The ground-state spin of Ni₁₀Cu₅ as a ring of 15 with third-neighbour bonds

Sites 1, 4, 7, 10, 13 are Cu²⁺ (s = 1/2); sites 2, 3, 5, 6, 8, 9, 11, 12, 14, 15 are Ni²⁺ (s = 1). H = Σ J Sᵢ·Sⱼ over 30 bonds (model values, cm⁻¹):
J = 60 on 1–4, 1–13, 4–7, 7–10, 10–13
J = 40 on 1–2, 1–15, 3–4, 4–5, 6–7, 7–8, 9–10, 10–11, 12–13, 13–14
J = 8 on 2–5, 2–14, 3–6, 3–15, 5–8, 6–9, 8–11, 9–12, 11–14, 12–15
J = 4 on 2–3, 5–6, 8–9, 11–12, 14–15
Without diagonalizing, which total spin from 1/2 to 25/2 has the least energy E(S)? M is the total Sᶻ.

Bounds are rounded outwards (lower ones down, upper ones up) unless marked “about”. Differences and the percentage come from the printed bounds.

Lieb–Mattis fails on the loop 1–4–7–10–13–1, with its 5 antiferromagnetic bonds. A best collinear state turns 2, 4, 6, 8, 10, 13, 15 down and frustrates 9–12, 10–13, 11–12, 11–14, for an energy −375 + 2×35 = −305 and |M| = 3/2. A matrix-product state certifies E(1/2) ≤ −450.29. Any sector with a lower bound above that is out.

Split H − 34M into solvable pieces and their symmetry images, whose minima add up to a lower bound. S(A) sums the spins on the sites A, and a ⊗ b → c gives the sizes of two spins and of their sum. M′ is a piece's own M:
  (19/8) S₂·S₅ − (19/4)M′ is least at 1 ⊗ 1 → 1: (19/8)×(−1) − (19/4)×1 = −57/8; likewise S₂·S₁₄, S₃·S₆, S₃·S₁₅, S₅·S₈, S₆·S₉, S₈·S₁₁, S₉·S₁₂, S₁₁·S₁₄ and S₁₂·S₁₅
  (35/8) S₁·S(2,15) is least at 1/2 ⊗ 2 → 3/2: (35/8)×(−3/2) = −105/16; likewise S₄·S(3,5), S₇·S(6,8), S₁₀·S(9,11) and S₁₃·S(12,14)
  (211/8) S₁·S(2,4,13,15) is least at 1/2 ⊗ 3 → 5/2: (211/8)×(−2) = −211/4 [5 images]
  (29/8) S(1,3)·S(4,15) − (29/4)M′ is least at 3/2 ⊗ 3/2 → 1: (29/8)×(−11/4) − (29/4)×1 = −551/32 [10 images]
  2 S(2,15)·S(1,3,14) − 5M′ is least at 2 ⊗ 5/2 → 3/2: 2×(−11/2) − 5×(3/2) = −37/2 [5 images]
Bonds in several pieces get their full J: 211/8 + 35/8 + 2×29/8 + 2 = 40 on 1–2; 2×211/8 + 2×29/8 = 60 on 1–4; 2×2 = 4 on 2–3; 29/8 + 19/8 + 2 = 8 on 2–5 (and bonds equivalent by symmetry). The pieces' fields total 4×29/4 + 5 = 34 on 1, 4, 7, 10, 13; 2×29/4 + 2×5 + 2×19/4 = 34 on 2, 3, 5, 6, 8, 9, 11, 12, 14, 15. The sum is −10×57/8 − 5×105/16 − 5×211/4 − 10×551/32 − 5×37/2 = −1265/2, so at M = S, E(S) ≥ −1265/2 + 34S. That reaches −450.29 at S ≈ 5.36, and excludes S ≥ 11/2.

A moment bound minimizes ⟨H⟩ requiring only ⟨O†O⟩ ≥ 0 for spin polynomials O of a given degree (at degree 3, scalars and vectors on connected sites), and that S² acts as S(S+1) in the moments used. Optimality adds two facts about a sector's lowest state: ⟨[H, Sᵢ·Sⱼ×Sₖ]⟩ = 0, and ⟨[O, [H, O]]⟩ ≥ 0 for O = Σ c Sᵢ·Sⱼ. Certified bounds on E(S) (costs are for S = 1/2), with a dash where one wasn't run:
S | multiplets | degree 1 (14 moments, <0.1 s) ≥ | degree 2 (553, 0.8 s) ≥ | + optimality (553, 2 s) ≥ | + degree 3 (4546, 40 s) ≥ | trial ≤
1/2 | 29,295 | −833.25 | −457.41 | −455.77 | −451.88 | −450.29
3/2 | 49,360 | −824.18 | −449.92 | −448.26 | −444.24 | −440.11
5/2 | 55,505 | −808.99 | −436.92 | – | – | –
7/2 | 49,180 | −787.58 | −417.93 | – | – | –
9/2 | 36,005 | −759.77 | −392.45 | – | – | –
11/2 | 22,120 | −725.32 | −360.51 | – | – | –
The spins not listed are already excluded.

Degree 1 removes none; degree 2 removes S = 3/2 to 9/2. E(1/2) is enclosed to 1.59 cm⁻¹ (0.35% of 450.29). So the ground state has S = 1/2, and not the collinear 3/2. The lowest level of another spin lies between −444.24 + 450.29 = 6.05 and −440.11 + 451.88 = 11.77 cm⁻¹ higher. In H − hM, no higher spin crosses before h = 6.05 cm⁻¹, about 6.5 T at g = 2 (0.9337 cm⁻¹ per tesla).

Uncertified, symmetrized ⟨Sᵢ·Sⱼ⟩ at S = 1/2 in the last relaxation (trial state in brackets), for one bond of each symmetry class: −0.69 (−0.69) on 1–2, −0.24 (−0.24) on 1–4, −1.06 (−1.04) on 2–3, −1.04 (−1.02) on 2–5.